Closing an energy window from both sides: two C–O π bonds and two lone pairs of the cation O=[C+]OF

The cation CFO₂⁺ (SMILES O=[C+]OF, with its heavy atoms numbered from the left). It lies in the xy plane. Bond lengths in Å: O1–C 1.11. We keep 8 electrons in 8 localized RHF/6-31G orbitals, and freeze the other 22. Filled in the mean field: 1 = sp(O1), 2 = pz(O3), 3 = πz(O1–C), 4 = π(O1–C). Empty: 5 = π*(O1–C), 6 = πz*(O1–C), 7 = outer σ(O1–C), 8 = outer pz(O1). Outer orbitals lie beyond the valence shells.

H = Σ h_pq E_pq + ½ Σ (pq|rs)(E_pq E_rs − δ_qr E_ps), where E_pq = a_p†a_q + b_p†b_q, and a and b annihilate up and down electrons. Our bounds are for this finite model, defined by these rounded integrals, with h_pq = h_qp, (pq|rs) = (qp|rs) = (rs|pq) and all others zero. Repulsion integrals under 15 were replaced by their mean field. All energies are in millihartree.
h11 = −4945, h22 = −3314, h33 = −4577, h44 = −4481, h55 = −3764, h66 = −3637, h77 = −2813, h88 = −2697, h14 = −2, h17 = 716, h23 = −19, h26 = 244, h28 = −126, h36 = −471, h38 = 635, h45 = −533, h57 = −5, h68 = 416
(11|11) = 910, (11|22) = 220, (11|33) = 652, (11|44) = 616, (11|55) = 500, (11|66) = 460, (11|77) = 713, (11|88) = 573, (22|22) = 741, (22|33) = 277, (22|44) = 283, (22|55) = 371, (22|66) = 421, (22|77) = 212, (22|88) = 257, (33|33) = 660, (33|44) = 584, (33|55) = 513, (33|66) = 520, (33|77) = 542, (33|88) = 543, (44|44) = 619, (44|55) = 549, (44|66) = 488, (44|77) = 517, (44|88) = 484, (55|55) = 568, (55|66) = 515, (55|77) = 431, (55|88) = 416, (66|66) = 554, (66|77) = 401, (66|88) = 413, (77|77) = 609, (77|88) = 502, (88|88) = 503
(13|13) = 79, (14|14) = 69, (15|15) = 52, (16|16) = 42, (17|17) = 151, (18|18) = 26, (26|26) = 82, (28|28) = 16, (34|34) = 26, (35|35) = 15, (36|36) = 143, (37|37) = 23, (38|38) = 94, (45|45) = 164, (47|47) = 21, (56|56) = 22, (68|68) = 56, (78|78) = 66
(11|17) = −231, (11|23) = −35, (11|26) = −67, (11|28) = 17, (11|36) = 198, (11|38) = −137, (11|45) = 209, (11|68) = −124, (22|26) = 137, (22|28) = 62, (22|36) = −74, (22|38) = −24, (22|45) = −69, (22|68) = 47, (33|17) = −128, (33|26) = −75, (33|28) = 15, (33|36) = 118, (33|38) = −124, (33|45) = 106, (33|68) = −106, (44|17) = −115, (44|26) = −65, (44|36) = 80, (44|38) = −104, (44|45) = 98, (44|68) = −84, (55|17) = −81, (55|26) = −49, (55|28) = 15, (55|38) = −82, (55|68) = −45, (66|17) = −67, (66|23) = 17, (66|26) = −46, (66|28) = 18, (66|36) = −25, (66|38) = −79, (66|45) = −20, (66|68) = −35, (77|17) = −148, (77|23) = −23, (77|26) = −55, (77|36) = 138, (77|38) = −88, (77|45) = 146, (77|68) = −86, (88|17) = −98, (88|23) = −20, (88|26) = −43, (88|36) = 120, (88|38) = −85, (88|45) = 109, (88|68) = −82
(13|16) = 54, (13|18) = −18, (13|78) = 58, (14|15) = 56, (16|78) = 42, (17|23) = 15, (17|36) = −77, (17|38) = 85, (17|45) = −81, (17|68) = 64, (18|37) = 23, (18|67) = 15, (23|36) = −34, (23|45) = −30, (26|28) = 25, (26|68) = 24, (34|56) = 18, (36|38) = −62, (36|45) = 124, (36|68) = −67, (38|45) = −54, (38|68) = 61, (45|68) = −60

We want a narrow window on the energy E of the lowest singlet. Is the lower bound or the trial state more at fault? The variational 2-RDM (two-electron reduced density matrix) lower bound, or bootstrap, is a semidefinite program. Its unknowns are the one- and two-body moments (expectation values), and it minimizes ⟨H⟩ under conditions that the true state meets. The moments that it finds, the minimizer, need not be those of any state. They can be taken real, and averaged over spin rotations and the changes of orbitals' signs that leave H unchanged. We start with the sum rules ⟨N⟩ = 8, ⟨E_pq N⟩ = 8⟨E_pq⟩ and ⟨S²⟩ = 0, and with ⟨O†O⟩ ≥ 0 for every O that removes two electrons (the P condition), adds two (Q) or moves one (G). At each step we try further conditions, going on to larger ones, up to a limit, if none gains much. We shortlist them by their results, and from that list keep the cheapest that gains at least three quarters as much as the best. We then try some larger trial states, and take the smallest that would gain more than that condition did. As if full CI were out of reach, we allow at most 1499 coefficients.

For orbital 1, say, α1 = a1†a1, β1 = b1†b1, α1′ = 1 − α1, n1 = E11, m1 = 2 − n1, S1 is its spin, and z1, s1 and d1 project on zero, single and double occupation. A configuration lists the number of electrons in each orbital. The upper bound comes from a cheap configuration-interaction (CI) trial state, here CI in the configurations 22220000, 22111100, 22202000, 22020200, 12211010, 12120110, 12120011 and 02220020, at −21612.452. Its main configurations, with their weights rounded down, are 22220000 95.8%, 22111100 1.6%, 22202000 1.2%, 22020200 0.70%, 12120011 0.17%, 12211010 0.16%. We start from the minimizer's likeliest configuration, and add others, now and later, in order of their gains in perturbation theory. Numbers are computed in floating point unless they are called proved. Proved bounds are rounded outwards. Unproved energies and gains can be off by 1 in their last digit, as we round them so that they add up. Working uses the printed numbers, an expectation value given without working uses the unrounded moments, and a 0 may be a small number rounded.

Step 1. P, Q and G give −21646.094, which leaves a gap of 33.642. We show a few of the moments, rounded, in units of 10⁻⁵. We mostly pick ones that differ a lot from the trial state's, or that a test below depends on.
moment | meaning | trial state | minimizer
m2 | holes in pz(O3) | 0 | 1222
n6 | electrons in πz*(O1–C) | 3201 | 6139
z1 | sp(O1) empty | 152 | 455
m3n6 | holes in πz(O1–C) times electrons in πz*(O1–C) | 4602 | 8439
m3n8 | holes in πz(O1–C) times electrons in outer pz(O1) | 171 | 1299
S1·S7 | spin correlation of sp(O1) and outer σ(O1–C) | −349 | −295
E63E54 | electrons from πz(O1–C) to πz*(O1–C) and from π(O1–C) to π*(O1–C) | −25097 | −31181
Against the trial state, the minimizer changes the terms of H that move no electrons by +44.10. Among the others, it saves most on moving two electrons from πz(O1–C) and π(O1–C) to π*(O1–C) and πz*(O1–C) (−15.09), then a pair from pz(O3) to πz*(O1–C) (−10.81), then a pair from πz(O1–C) to outer pz(O1) (−6.70).
With K = n5 + n6 + n7 + n8 electrons excited, ⟨K(K − 1)⟩/⟨K⟩ would be 1 for double excitations alone. It is 1.00 in the trial state and 1.71 in the minimizer, whose excitations come in larger bunches.

Erdahl's T1 condition is ⟨O†O + OO†⟩ ≥ 0 for any sum O of products of three annihilators. The three-body terms cancel. T2 is like T1, but for products of a creator followed by two annihilators. The negative eigenvalues of the whole T1 matrix, over spin orbitals, add up to −16661 in those units, with most weight on products of the orbitals 256 (13%), 348 (7%), 255 (6%) and 147 (4%). Those of T2 add up to −88029, led by 3†25 (4%), 4†25 (3%), 2†34 (3%) and 1†25 (2%).

To find the numbered tests, we scan thousands of simple inequalities at the minimizer, and pick a few that it breaks, favouring short ones with a large estimated gain.

(1) An odd number of electrons in πz(O1–C), πz*(O1–C) and outer pz(O1) leaves a net spin. With Y = m3 − n6 − n8 + 1 and T = S3 + S6 + S8, Y + 2Tz is odd, so its square is at least 1, and averaging over rotations gives 3Y² + 4T² ≥ 3.
⟨Y²⟩ = ⟨1 + 3 m3 − n6 − n8 + 2 z3 + 2 d6 + 2 d8 − 2 m3n6 − 2 m3n8 + 2 n6n8⟩ = 100000 + 3(5735) − 6139 − 788 + 2(1452) + 2(1808) + 2(208) − 2(8439) − 2(1299) + 2(633) = 99004
⟨T²⟩ = ⟨¾ s3 + ¾ s6 + ¾ s8 + 2 S3·S6 + 2 S3·S8 + 2 S6·S8⟩ = ¾(2831) + ¾(2523) + ¾(371) + 2(−1857) + 2(−152) + 2(−82) ≈ 112
⟨3Y² + 4T² − 3⟩ = 3(99004) + 4(112) − 300000 = −2540, which is impossible. The trial state gives 140.

(2) The spin of outer σ(O1–C) can couple to sp(O1) only while that holds one electron, and S1·S7 is −¾ in a singlet and ¼ in a triplet. So S1·S7 ≥ −¾ s1.
⟨¾ s1 + S1·S7⟩ = ¾(306) + (−295) = −65.5, which is impossible. The trial state gives 16.8. Mixing in 65.5/82.3 ≈ 80% of the trial state would repair it, so alone it can close at most that much of the gap.

T2′ extends T2 by letting each of its two squares add its own single annihilators, on any of the same orbitals, to O. Braces limit O to some orbitals. Three sets in braces give the orbitals for each of O's three factors. Doublet or quartet limits O to that spin. We can ask that a few orbitals have a positive reduced density matrix, with only the electron numbers and spins that the other orbitals can complete. Its higher moments are new unknowns, shared with any other condition on those orbitals.
A condition's cost is its number of Lagrange multipliers: one for an equation or inequality, and r(r + 1)/2 for each spin block with r rows, which makes 6304 for P, Q and G. Its least eigenvalue is that of its matrix at the current minimizer, in the moments' units, with a row for each distinct product of operators. Its gain is the rise in the bound when we add it and solve again. A density matrix has a row for each allowed state. Higher moments are chosen to make the least eigenvalue as large as possible, even where kept conditions share them.
To search for good orbitals for a type of condition, we estimate the gains of many choices, solve with up to three of the most promising, and list the best. Other candidates may just take the orbitals of a numbered test. In all we solve with 10 conditions, and list 7.
condition | cost | least eigenvalue | gain
(2) alone | 1 | – | 0.132
quartet T2 on {1,5,7} | 45 | −249 | 0.634
(1) for every choice of orbitals | 56 | – | 0.252
T2′ on {1,7} | 81 | −44 | 0.133
density matrix of {3,6,8} | 105 | −8.5 | 0.543
density matrices of {1,5,7}, {1,6,7} and {4,5,7} | 315 | −22 | 1.209
T2 on {2,3,6}†{4,5}{2,3,8} | 837 | −380 | 0.683
We keep the density matrices of {1,5,7}, {1,6,7} and {4,5,7}, and the gap falls to 32.433.

We can also lower the upper bound. The trial state has 12 coefficients, one for each spin-adapted configuration, and we try some with more.
trial state | coefficients | fall in energy
the same CI with 20220200 and 22020101 added | 14 | 6.478
the same CI with 20220200, 22020101, 22111001, 22011200, 22020002, 22120100, 22102100 and 22211000 added | 21 | 15.828
CISD (up to two electrons moved from 22220000) | 153 | 17.271
multireference CISD (up to two electrons moved from 22220000 or 22111100) | 508 | 23.535
We move to the same CI with 20220200 and 22020101 added, at −21618.930, and the gap falls to 25.955.

Step 2. The unit is now 10⁻⁴.
moment | meaning | trial state | minimizer
m3 | holes in πz(O1–C) | 358 | 574
n6 | electrons in πz*(O1–C) | 377 | 621
z1 | sp(O1) empty | 15 | 42
m3n6 | holes in πz(O1–C) times electrons in πz*(O1–C) | 486 | 845
E63E54 | electrons from πz(O1–C) to πz*(O1–C) and from π(O1–C) to π*(O1–C) | −2453 | −3093
⟨K(K − 1)⟩/⟨K⟩ is 1.58, against 1.00 in the trial state.

The negative eigenvalues of T1 add up to −1386, led by 256 (10%), 348 (10%), 255 (7%) and 148 (5%). Those of T2 add up to −6766, led by 3†25 (4%), 4†25 (4%), 2†34 (3%) and 5†38 (3%).

(3) W = 5 S1·S7 − 3 S1·S8 vanishes unless sp(O1) has an unpaired electron. If only orbital 7 has one too, W ≥ −15/4, and if only 8 has, W ≥ −¾. If both have, W is ½ in the quartet and −4 or 3 in the doublets. So W ≥ −4 s1.
⟨4 s1 + 5 S1·S7 − 3 S1·S8⟩ = 4(45) + 5(−34) − 3(12) = −26, which is impossible. The trial state gives 10. So alone it can close at most 26/36 ≈ 72% of the gap.

(4) An odd number of electrons in πz(O1–C), πz*(O1–C) and outer pz(O1) leaves a net spin. With Y = m3 − n6 − n8 + 1 and T = 2 S2 + S3 + S6 + S8, Y + 2Tz is odd, so 3Y² + 4T² ≥ 3.
⟨Y²⟩ = ⟨1 + 3 m3 − n6 − n8 + 2 z3 + 2 d6 + 2 d8 − 2 m3n6 − 2 m3n8 + 2 n6n8⟩ = 10000 + 3(574) − 621 − 80 + 2(147) + 2(181) + 2(23) − 2(845) − 2(133) + 2(65) = 9897
⟨T²⟩ = ⟨3 s2 + ¾ s3 + ¾ s6 + ¾ s8 + 4 S2·S3 + 4 S2·S6 + 4 S2·S8 + 2 S3·S6 + 2 S3·S8 + 2 S6·S8⟩ = 3(13) + ¾(280) + ¾(259) + ¾(34) + 4(−1) + 4(−3) + 4(−5) + 2(−184) + 2(−15) + 2(−8) = 18.75
⟨3Y² + 4T² − 3⟩ = 3(9897) + 4(18.75) − 30000 = −234, which is impossible. The trial state gives 14.2.

Three-positivity is ⟨O†O⟩ ≥ 0 for every O with terms of degree one and three, with the three-body moments as new unknowns.
We solve with 13 conditions, and list 9.
condition | cost | least eigenvalue | gain
(3) alone | 1 | – | 0.096
(4) alone | 1 | – | 0.102
T2′ on {3,6} | 81 | −3.9 | 0.022
density matrix of {1,7,8} | 105 | −0.70 | 0.183
T2 on {3,4,6}†{2}{3,5,6} | 216 | −25 | 0.241
quartet T2 on {2,3,6,8} | 300 | −25 | 0.821
T2 on {2,3,6}†{4,5}{2,3,8} | 837 | −38 | 0.683
density matrix of {2,3,6,8} | 945 | −0.90 | 1.344
three-positivity on {2,4,5} | 1094 | −16 | 0.236
We keep the density matrix of {2,3,6,8}, and the gap falls to 24.611.

trial state | coefficients | fall in energy
the same CI with 22020002, 22120100, 22111001 and 22102100 added | 19 | 7.699
the same CI with 22020002, 22120100, 22111001, 22102100, 22011200, 22211000, 22002200 and 02222000 added | 23 | 11.175
CI with no singly occupied orbital (DOCI) | 70 | −36.855
CISD (up to two electrons moved from 22220000) | 153 | 10.793
We move to the same CI with 22020002, 22120100, 22111001 and 22102100 added, at −21626.629, and the gap falls to 16.912.

Step 3.
moment | meaning | trial state | minimizer
n6 | electrons in πz*(O1–C) | 438 | 629
m2m4 | holes in pz(O3) times holes in π(O1–C) | 0 | 183
m2n5 | holes in pz(O3) times electrons in π*(O1–C) | 0 | 214
E54² | a pair from π(O1–C) to π*(O1–C) | −2122 | −2437
E63E54 | electrons from πz(O1–C) to πz*(O1–C) and from π(O1–C) to π*(O1–C) | −2623 | −3044
Against the trial state, the minimizer changes the terms of H that move no electrons by +29.11. Among the others, it saves most on moving two electrons from πz(O1–C) and π(O1–C) to π*(O1–C) and πz*(O1–C) (−10.45), then a pair from π(O1–C) to π*(O1–C) (−5.18), then a pair from πz(O1–C) to πz*(O1–C) (−4.62).
⟨K(K − 1)⟩/⟨K⟩ is 1.51, against 1.01 in the trial state.

The negative eigenvalues of T1 add up to −968, led by 255 (9%), 256 (9%), 348 (8%) and 148 (7%). Those of T2 add up to −5086, led by 4†25 (6%), 5†48 (3%), 1†25 (3%) and 3†25 (3%).

(5) This tests the amplitude for moving a pair from π(O1–C) to π*(O1–C) with the T1 operators u = a2a5b5, v = a2a4b4 and w = a2a6b6, writing (u,v) for ⟨u†v + vu†⟩.
(u,u) = ⟨α2α5β5 + α2′α5′β5′⟩ = ⟨½ m2 + d5 − ½ m2n5⟩ = ½(116) + 175 − ½(214) = 126
(v,v) = ⟨α2α4β4 + α2′α4′β4′⟩ = ⟨1 − ½ m2 − m4 + z4 + ½ m2m4⟩ = 10000 − ½(116) − 601 + 166 + ½(183) = 9598.5
(w,w) = ⟨α2α6β6 + α2′α6′β6′⟩ = ⟨½ m2 + d6 − ½ m2n6⟩ = ½(116) + 173 − ½(208) = 127
(u,v) = ⟨a5†b5†b4a4⟩ = ⟨½ E54²⟩ = ½(−2437) = −1218.5
(u,w) = ⟨a6†b6†b5a5⟩ = ⟨½ E65²⟩ = ½(11) = 5.5
(v,w) = ⟨a6†b6†b4a4⟩ = ⟨½ E64²⟩ = ½(340) = 170
For O = 8u + v − w, (O,O) = 64(126) + 9598.5 + 127 + 16(−1218.5) − 16(5.5) − 2(170) = −2134.5, which is impossible. The trial state gives 2591. So alone it can close at most 2134.5/4725.5 ≈ 45% of the gap.

(6) This tests the amplitude for moving a pair from π(O1–C) to π*(O1–C) with the T2 operators u = b4†a2a5, v = b2†a4a5 and w = b5†a2a4.
(u,u) = ⟨α2β4′α5 + α2′β4α5′⟩ = ⟨½ m2 − ¼ m2m4 − ¼ m2n5 + ¼ m4n5 + ⅓ S2·S4 + ⅓ S2·S5 + ⅓ S4·S5⟩ = ½(116) − ¼(183) − ¼(214) + ¼(930) + ⅓(−1) + ⅓(−2) + ⅓(−200) ≈ 124
(v,v) = ⟨β2′α4α5 + β2α4′α5′⟩ = ⟨½ m4 − ¼ m2m4 + ¼ m2n5 − ¼ m4n5 + ⅓ S2·S4 + ⅓ S2·S5 + ⅓ S4·S5⟩ = ½(601) − ¼(183) + ¼(214) − ¼(930) + ⅓(−1) + ⅓(−2) + ⅓(−200) ≈ 8.1
(w,w) = ⟨α2α4β5′ + α2′α4′β5⟩ = ⟨1 − ½ m2 − ½ m4 − ½ n5 + ¼ m2m4 + ¼ m2n5 + ¼ m4n5 + ⅓ S2·S4 + ⅓ S2·S5 + ⅓ S4·S5⟩ = 10000 − ½(116) − ½(601) − ½(617) + ¼(183) + ¼(214) + ¼(930) + ⅓(−1) + ⅓(−2) + ⅓(−200) ≈ 9597
(u,v) = ⟨−a4†b4†b2a2⟩ = ⟨−½ E42²⟩ = −½(−22) = 11
(u,w) = ⟨−a5†b5†b4a4⟩ = ⟨−½ E54²⟩ = −½(−2437) = 1218.5
(v,w) = ⟨a5†b5†b2a2⟩ = ⟨½ E52²⟩ = ½(5) = 2.5
For O = 8u − 2v − w, (O,O) = 64(124) + 4(8.1) + 9597 − 32(11) − 16(1218.5) + 4(2.5) ≈ −2273, which is impossible. The trial state gives 2515. So alone it can close at most 2273/4788 ≈ 47% of the gap.

We solve with 10 conditions, and list 8.
condition | cost | least eigenvalue | gain
(5) alone | 1 | – | 0.134
(6) alone | 1 | – | 0.137
(5) with any coefficients | 6 | −33 | 0.139
quartet T2 on {2,3,6,8} | 300 | 0.49 | 0.000
density matrices of {1,7,8}, {2,4,5} and {3,4,5} | 315 | −2.4 | 0.513
T2 on {2,4,5} | 423 | −36 | 0.181
T2′ on {2,3,4,5,6}†{2}{2,3,5,6} | 1155 | −23 | 0.252
quartet T2 on {3,4,5,6,8} | 1275 | −20 | 0.877
The last addition has cut the gain of quartet T2 on {2,3,6,8} from 0.821 to 0.000. We keep quartet T2 on {3,4,5,6,8}, and the gap falls to 16.035.

trial state | coefficients | fall in energy
the same CI with 22011200, 02222000, 22002200, 20220101, 02220200, 12102110, 12011210 and 22120001 added | 29 | 5.918
CI with a fixed number of electrons in each group of orbitals (2 in {1,7}, 2 in {2,8}, 2 in {3,6}, 2 in {4,5}) | 150 | −10.579
CI with at most two singly occupied orbitals | 630 | −36.931
CISDTQ (up to four electrons moved from 22220000) | 1195 | 10.579
We move to the same CI with 22011200, 02222000, 22002200, 20220101, 02220200, 12102110, 12011210 and 22120001 added, at −21632.547, and the gap falls to 10.117.

Step 4. The unit is now 10⁻⁵.
moment | meaning | trial state | minimizer
n5 | electrons in π*(O1–C) | 4967 | 6181
z1 | sp(O1) empty | 235 | 414
m2n5 | holes in pz(O3) times electrons in π*(O1–C) | 0 | 1332
S1·S8 | spin correlation of sp(O1) and outer pz(O1) | 31 | 105
E63E54 | electrons from πz(O1–C) to πz*(O1–C) and from π(O1–C) to π*(O1–C) | −28050 | −30249
⟨K(K − 1)⟩/⟨K⟩ is 1.35, against 1.04 in the trial state.

The negative eigenvalues of T1 add up to −5178, led by 138 (8%), 256 (7%), 137 (7%) and 255 (5%). Those of T2 add up to −29538, led by 1†25 (3%), 1†26 (3%), 4†25 (3%) and 5†45 (2%).

(7) This tests the spins and occupations of sp(O1), outer σ(O1–C) and outer pz(O1) with the T2 operators u = b1†a1a7, v = b8†a7a8 and w = b8†a1a8.
(u,u) = ⟨α1β1′α7 + α1′β1α7′⟩ = ⟨½ m1 − z1 + ⅔ S1·S7⟩ = ½(1259) − 414 + ⅔(−322) ≈ 0.8
(v,v) = ⟨α7α8β8′ + α7′α8′β8⟩ = ⟨½ n8 − d8 + ⅔ S7·S8⟩ = ½(686) − 128 + ⅔(−116) ≈ 138
(w,w) = ⟨α1α8β8′ + α1′α8′β8⟩ = ⟨½ n8 − d8 + ⅔ S1·S8⟩ = ½(686) − 128 + ⅔(105) = 285
(u,v) = ⟨a1†b8†b1a8⟩ = ⟨−⅔ S1·S8⟩ = −⅔(105) = −70
(u,w) = ⟨−a7†b8†b1a8⟩ = ⟨−⅙ E71n8 − ⅓ E81E78⟩ = −⅙(79) − ⅓(50) ≈ −29.8
(v,w) = ⟨a7†a1α8 − a7†a1β8⟩ = ⟨−⅙ E71n8 − ⅓ E81E78⟩ = −⅙(79) − ⅓(50) ≈ −29.8
For O = 6u + 2v + w, (O,O) = 36(0.8) + 4(138) + 285 + 24(−70) + 12(−29.8) + 4(−29.8) = −1291, which is impossible. The trial state gives 576. So alone it can close at most 1291/1867 ≈ 69% of the gap.

We solve with 16 conditions, and list 9. From a long list like this one we also drop some at random, but never the best of all.
condition | cost | least eigenvalue | gain
(7) alone | 1 | – | 0.122
density matrix of {1,7,8} | 105 | −4.1 | 0.184
density matrices of {1,7,8}, {2,4,5} and {3,4,5} | 315 | −4.1 | 0.215
density matrices of {1,2,7}, {1,3,7}, {1,6,8} and {1,7,8} | 420 | −6.7 | 0.296
three-positivity on {1,7,8} | 1094 | −31 | 0.154
T2′ on {1,7,8}†{1,6}{1,3,7,8} | 1771 | −68 | 0.347
T2 on {1,2,3,5,6,8}†{1}{1,3,5,7,8} | 1785 | −74 | 0.226
T1 on {1,4,6,7}{3,4,7,8}{1,3,4,6,8} | 2421 | −90 | 0.624
T1 on {1,3,4,6,7,8} | 2695 | −113 | 0.656
We keep T1 on {1,4,6,7}{3,4,7,8}{1,3,4,6,8}, and the gap falls to 9.493.

trial state | coefficients | fall in energy
the same CI with 22211000 and 22002101 added | 31 | 0.912
the same CI with 22211000, 22002101, 12011111, 02111120, 21120200, 12102011, 21111200 and 02202020 added | 44 | 2.423
multireference CISD (up to two electrons moved from 22220000, 22111100 or 22202000) | 560 | 4.090
CISDTQ (up to four electrons moved from 22220000) | 1195 | 4.661
We move to the same CI with 22211000 and 22002101 added, at −21633.459, and the gap falls to 8.581.

Step 5.
moment | meaning | trial state | minimizer
n6 | electrons in πz*(O1–C) | 5083 | 6219
z1 | sp(O1) empty | 239 | 400
m2n5 | holes in pz(O3) times electrons in π*(O1–C) | 0 | 1008
S1·S3 | spin correlation of sp(O1) and πz(O1–C) | −55 | −106
E63E54 | electrons from πz(O1–C) to πz*(O1–C) and from π(O1–C) to π*(O1–C) | −28182 | −30299
Against the trial state, the minimizer changes the terms of H that move no electrons by +17.86. Among the others, it saves most on moving two electrons from πz(O1–C) and π(O1–C) to π*(O1–C) and πz*(O1–C) (−5.25), then a pair from π(O1–C) to π*(O1–C) (−3.20), then two electrons from sp(O1) and πz(O1–C) to outer σ(O1–C) and outer pz(O1) (−2.72).
⟨K(K − 1)⟩/⟨K⟩ is 1.33, against 1.05 in the trial state.

The negative eigenvalues of T1 add up to −4552, led by 256 (6%), 137 (6%), 127 (5%) and 348 (5%). Those of T2 add up to −25439, led by 4†26 (2%), 4†25 (2%), 1†25 (2%) and 5†45 (2%).

(8) W = 8 S1·S7 + 3 S1·S3 vanishes unless sp(O1) has an unpaired electron. If only orbital 7 has one too, W ≥ −6, and if only 3 has, W ≥ −9/4. If both have, W is 11/4 in the quartet and −25/4 or ¾ in the doublets. So W ≥ −(25/4) s1.
⟨(25/4) s1 + 8 S1·S7 + 3 S1·S3⟩ = (25/4)(478) + 8(−356) + 3(−106) = −178.5, which is impossible. The trial state gives 101. So alone it can close at most 178.5/279.5 ≈ 64% of the gap.

We solve with 10 conditions, and list 7.
condition | cost | least eigenvalue | gain
(8) alone | 1 | – | 0.055
(8) for every choice of orbitals | 336 | – | 0.055
quartet T2 on {1,3,4,7,8} | 1275 | −36 | 0.221
density matrices of {1,3,7,8} and {1,6,7,8} | 1890 | −1.4 | 0.634
T1 on {1,3,4,6,7,8} | 2695 | −10 | 0.032
three-positivity on {1,3,7,8} | 5732 | −43 | 0.483
T2′ on {2,3,4,5}†{2,3,5,6}{3,4,5,6} | 6073 | −233 | 0.174
We keep the density matrices of {1,3,7,8} and {1,6,7,8}, and the gap falls to 7.947.

trial state | coefficients | fall in energy
the same CI with 02111120 and 12011111 added | 38 | 0.629
multireference CISD (up to two electrons moved from 22220000, 22111100 or 22202000) | 560 | 3.178
CISDT (up to three electrons moved from 22220000) | 569 | −0.133
CISDTQ (up to four electrons moved from 22220000) | 1195 | 3.749
We move to multireference CISD (up to two electrons moved from 22220000, 22111100 or 22202000), at −21636.637, and the gap falls to 4.769.

We stop here, at our limit of five steps.

These five additions cost 6846. Leaving out each addition in turn would lose 0.169, 0.868, 0.892, 0.347 and 0.634. For comparison, with the last trial state, P, Q and G would leave 5.193 with all of T1 at a cost of 15792, or 1.342 with all of T2′ at a cost of 164856.

For the conditions that we kept, the Lagrange multipliers write H as a constant plus terms with nonnegative expectation values (a sum-of-squares certificate, too long to print). Rounding them and the trial state, checking in exact arithmetic and rounding the result outwards proves −21641.407 ≤ E ≤ −21636.636.
Evaluating the certificate in the trial state shows where the remaining gap is, rounded so as to add up: 0.239 in P, 0.387 in Q, 2.749 in G, 0.085 in the density matrices of {1,5,7}, {1,6,7} and {4,5,7}, 0.254 in the density matrix of {2,3,6,8}, 0.511 in quartet T2 on {3,4,5,6,8}, 0.349 in T1 on {1,4,6,7}{3,4,7,8}{1,3,4,6,8} and 0.195 in the density matrices of {1,3,7,8} and {1,6,7,8}. Full CI, which is affordable here, gives −21637.408, so 0.771 of the gap is the trial state's own error.